Bounds on the lowest ²Eu and ⁴A₂g levels of He₄H⁶⁺ (centred square, R = 2.5 bohr)

Three electrons move in the continuum around fixed nuclei: He(1), He(2), He(3) and He(4) go round a square, at a distance R from H at its centre, where R = 2.5. In atomic units Ĥ = h₁ + h₂ + h₃ + 1/r₁₂ + 1/r₁₃ + 1/r₂₃, with h = −∇²/2 − 1/r_H − 2/r_He(1) − 2/r_He(2) − 2/r_He(3) − 2/r_He(4). Energies omit the nuclear repulsion, 4·2/2.5 + 4·4/3.536 + 2·4/5 ≈ 9.325. The point group is D4h, with H at (0, 0, 0) and He(1) at (2.50, 0, 0) and the others placed by symmetry. In each of the sectors ²Eu (transforming like x) and ⁴A₂g (transforming like xy(x² − y²)), the levels are E₀ ≤ E₁ ≤ …, with each multiplet counted once. Enclose E₀.

Bounds are rounded outwards (lower ones and ρ down, upper ones up). Percentage gaps come from the printed numbers.

The simplest bound unites the centres. With the hydrogen-like g_A = −∇²/2 − 9/r_A, h = (1/9)g_H + (2/9)g_He(1) + (2/9)g_He(2) + (2/9)g_He(3) + (2/9)g_He(4), so dropping the repulsion and filling each g's shells gives at least −91.125 for doublets (1s² 2s) and −60.75 for quartets (1s 2s 2p). The states of h below −2.46 are counted by the eigenvalues above 1 of its Birman–Schwinger kernel. Expanding that in 1925 Sturmians, with a bound on the rest, shows that eigenvalue number 10 is at most 0.961, so there are only 9: 2×a₁g + 2×eu + b₁g + a₂u + b₂g. Gaussian orbitals |i⟩ approximate those, and eg + a₁g + 2×eu + b₂u + b₁g + b₂g more allow for correlation. Bounds on their residuals prove h ≥ Σ eᵢ|i⟩⟨i| − 2.46(1 − P), where P projects on all 19. These are the main ones used below, with their radius about the centre of charge, their mean inverse distance from each kind of centre (which shows where they sit) and their e:

orbital | √⟨r²⟩ | ⟨1/r_H⟩ | ⟨1/r_He(1)⟩ | e
1a₁g | 2.32 | 0.55 | 0.62 | −4.057
1eu | 2.52 | 0.43 | 0.68 | −3.962
1b₁g | 2.57 | 0.41 | 0.71 | −3.916
2a₁g | 1.69 | 1.14 | 0.49 | −3.425
1a₂u | 2.2 | 0.56 | 0.36 | −2.685
2eu | 2.2 | 0.58 | 0.45 | −2.628
1b₂g | 2.7 | 0.42 | 0.38 | −2.534

Without repulsion a configuration has its bare energy, the sum of its e. Bazley's projection restores part of the repulsion: by Cauchy–Schwarz, 1/r₁₂ is at least the operator that is (Q r₁₂ Q)⁻¹ on a set Q of orbital pairs and 0 elsewhere. One use of it is to split Ĥ into pairs, as half the sum of hᵢ + hⱼ + 2/rᵢⱼ. Each term is then above −7.534 (³Eu) as a triplet and −7.552 (¹A₁g) as a singlet. That gives (3/4)(−7.534 − 7.552) ≥ −11.315 for doublets, which have on average 3/2 pairs of each kind, and (3/2)(−7.534) ≥ −11.301 for quartets, whose three pairs are all triplets. With the three projected repulsions kept together, a state with an electron outside P is only known to lie above the other two electrons' bound plus that electron's −2.46. That is a ceiling on the bounds, at −7.799 − 2.46 = −10.259 for doublets and −7.764 − 2.46 = −10.224 for quartets. With all pairs in Q, the sectors with the lowest bounds are:

sector | lowest configuration | bare | configurations | E₀ ≥
²Eu | (1a₁g)² 1eu | −4.057 − 4.057 − 3.962 = −12.076 | 340 | −11.170
²B₁g | (1a₁g)² 1b₁g | −4.057 − 4.057 − 3.916 = −12.030 | 173 | −11.152
²B₂g | 1a₁g (1eu)² | −4.057 − 3.962 − 3.962 = −11.981 | 167 | −11.135
²A₁g | 1a₁g (1eu)² | −4.057 − 3.962 − 3.962 = −11.981 | 177 | −11.094
²A₂g | 1a₁g (1eu)² | −4.057 − 3.962 − 3.962 = −11.981 | 163 | −11.080
⁴A₂g | 1a₁g (1eu)² | −4.057 − 3.962 − 3.962 = −11.981 | 79 | −11.160
⁴Eu | 1a₁g 1eu 1b₁g | −4.057 − 3.962 − 3.916 = −11.935 | 134 | −11.117
⁴B₂g | (1eu)² 1b₁g | −3.962 − 3.962 − 3.916 = −11.840 | 68 | −11.048
⁴B₁g | 1a₁g 1b₁g 2a₁g | −4.057 − 3.916 − 3.425 = −11.398 | 71 | −10.354
⁴Eg | 1a₁g 1eu 1a₂u | −4.057 − 3.962 − 2.685 = −10.704 | 106 | ceiling

The next bare energies in ²Eu are 1a₁g 1eu 1b₁g at −11.935, (1eu)³ at −11.886 and 1eu (1b₁g)² at −11.794. The next bare energies in ⁴A₂g are (1eu)² 2a₁g at −11.349, 1a₁g 1eu 2eu at −10.647 and 1a₁g 1b₁g 1b₂g at −10.507. With Q limited to pairs of the lowest orbitals (88 s in all), the ceiling and the first two levels' bounds are:

orbitals | ²Eu ceiling | E₀ ≥ | E₁ ≥ | ⁴A₂g ceiling | E₀ ≥ | E₁ ≥
3 | −10.434 | −11.796 | −11.683 | −10.434 | −11.188 | −11.064
4 | −10.265 | −11.197 | −11.185 | −10.231 | −11.176 | −11.064
5 | −10.261 | −11.183 | −11.085 | −10.226 | −11.174 | −10.395
9 | −10.260 | −11.175 | −11.073 | −10.225 | −11.164 | −10.335
14 | −10.259 | −11.172 | −11.071 | −10.224 | −11.161 | −10.320
19 | −10.259 | −11.170 | −11.068 | −10.224 | −11.160 | −10.316

For a normalized ψ of K symmetrized correlated Gaussians, λ = ⟨Ĥ⟩ is an upper bound and r = (Ĥ − λ)ψ is the residual. If λ < ρ ≤ E₁, then (Ĥ − E₀)(Ĥ − ρ) ≥ 0, which gives Temple's E₀ ≥ λ − ‖r‖²/(ρ − λ). Even with half its kinetic energy, h is certified to stay above −9.1. So with T the electrons' kinetic energy and any s > 0, Ĥ + c ≥ (T + s)/2 for c = 27.3 + s/2. Dividing the product by Ĥ + c discounts the residual's short wavelengths, and gives the weighted bound E₀ ≥ λ − μ(ρ + c)/(ρ − λ) for a certified μ ≥ 2⟨r|(T + s)⁻¹|r⟩. Both norms are rounded up far enough to cover the rounding of λ.

²Eu has ρ = −11.068, s = 5 and c = 29.8:

K | λ | ‖r‖² | μ | Temple's bound | weighted bound | seconds
2 | −10.690 | 13.0 | 0.487 | no bound | no bound | 0.4
4 | −10.974 | 10.4 | 0.185 | no bound | no bound | 0.7
8 | −11.062 | 7.56 | 0.0594 | no bound | no bound | 1.7
16 | −11.094 | 6.70 | 0.0605 | −268.8 | −54.682 | 5.3
32 | −11.138 | 5.26 | 0.0306 | −86.3 | −19.327 | 16
64 | −11.152 | 3.05 | 0.00927 | −47.5 | −13.220 | 54
128 | −11.156 | 1.77 | 0.00270 | −31.3 | −11.731 | 220

In the last row ρ − λ = 0.088, so the weighted bound subtracts 0.00270·18.732/0.088 ≤ 0.575.

⁴A₂g has ρ = −10.316, s = 5 and c = 29.8:

K | λ | ‖r‖² | μ | Temple's bound | weighted bound | seconds
1 | −10.458 | 13.1 | 0.794 | −102.8 | −119.404 | 0.3
2 | −10.735 | 10.6 | 0.379 | −36.1 | −28.359 | 0.6
4 | −11.028 | 10.1 | 0.190 | −25.3 | −16.228 | 1.2
8 | −11.110 | 7.39 | 0.0642 | −20.42 | −12.686 | 2.9
16 | −11.139 | 4.53 | 0.0180 | −16.65 | −11.566 | 7.9
32 | −11.1472 | 2.37 | 0.00358 | −14.00 | −11.2312 | 26
64 | −11.1488 | 1.17 | 0.000856 | −12.56 | −11.1689 | 110

In the last row ρ − λ = 0.8328, so the weighted bound subtracts 0.000856·19.484/0.8328 ≤ 0.0201.

Here are the lower bounds together. In brackets is each one's gap to the best upper bound, relative to the ionization energy (the ion's ground energy, from a separate trial function, less this level's upper bound: −7.795 + 11.156 = 3.361 for ²Eu) and the mean electron repulsion (0.813 for ⁴A₂g).

method | ²Eu | ⁴A₂g
united centres | −91.125 (2379%) | −60.75 (6101%)
bare | −12.076 (27%) | −11.981 (102%)
pairs | −11.315 (4.7%) | −11.301 (19%)
Bazley, 19 orbitals | −11.170 (0.42%) | −11.160 (1.4%)
Temple | −31.3 (599%) | −12.56 (174%)
weighted | −11.731 (17%) | −11.1689 (2.5%)
E₀ ∈ | [−11.170, −11.156] | [−11.160, −11.1488]

⁴A₂g − ²Eu is in [−0.004, 0.0212], so their order is undecided. Adding at least 9.325 for the centres puts ²Eu above −1.845, at least 4.155 above separated ground-state He⁺ + He⁺ + He⁺ + He²⁺ + H⁺ (−2 − 2 − 2 = −6). Adding at least 9.325 for the centres puts ⁴A₂g above −1.835, at least 4.165 above separated ground-state He⁺ + He⁺ + He⁺ + He²⁺ + H⁺. The lowest doublet is ²Eu, as the same methods give ²B₁g ≥ −11.152, ²B₂g ≥ −11.135, ²A₁g ≥ −11.094 and at least −11.080 in every other sector. The lowest quartet is ⁴A₂g, as the same methods give ⁴Eu ≥ −11.117, ⁴B₂g ≥ −11.048, ⁴B₁g ≥ −10.354 and at least −10.224 in every other sector. The last trial functions have these means, which are not bounds (Σ runs over the electrons or their pairs, and equivalent centres are averaged):

state | kinetic energy | r₁₂ | Σ1/rᵢⱼ | Σ1/r_H | Σ1/r_He(1)
²Eu | 5.454 | 3.90 | 0.828 | 1.342 | 2.012
⁴A₂g | 5.557 | 3.93 | 0.813 | 1.315 | 2.025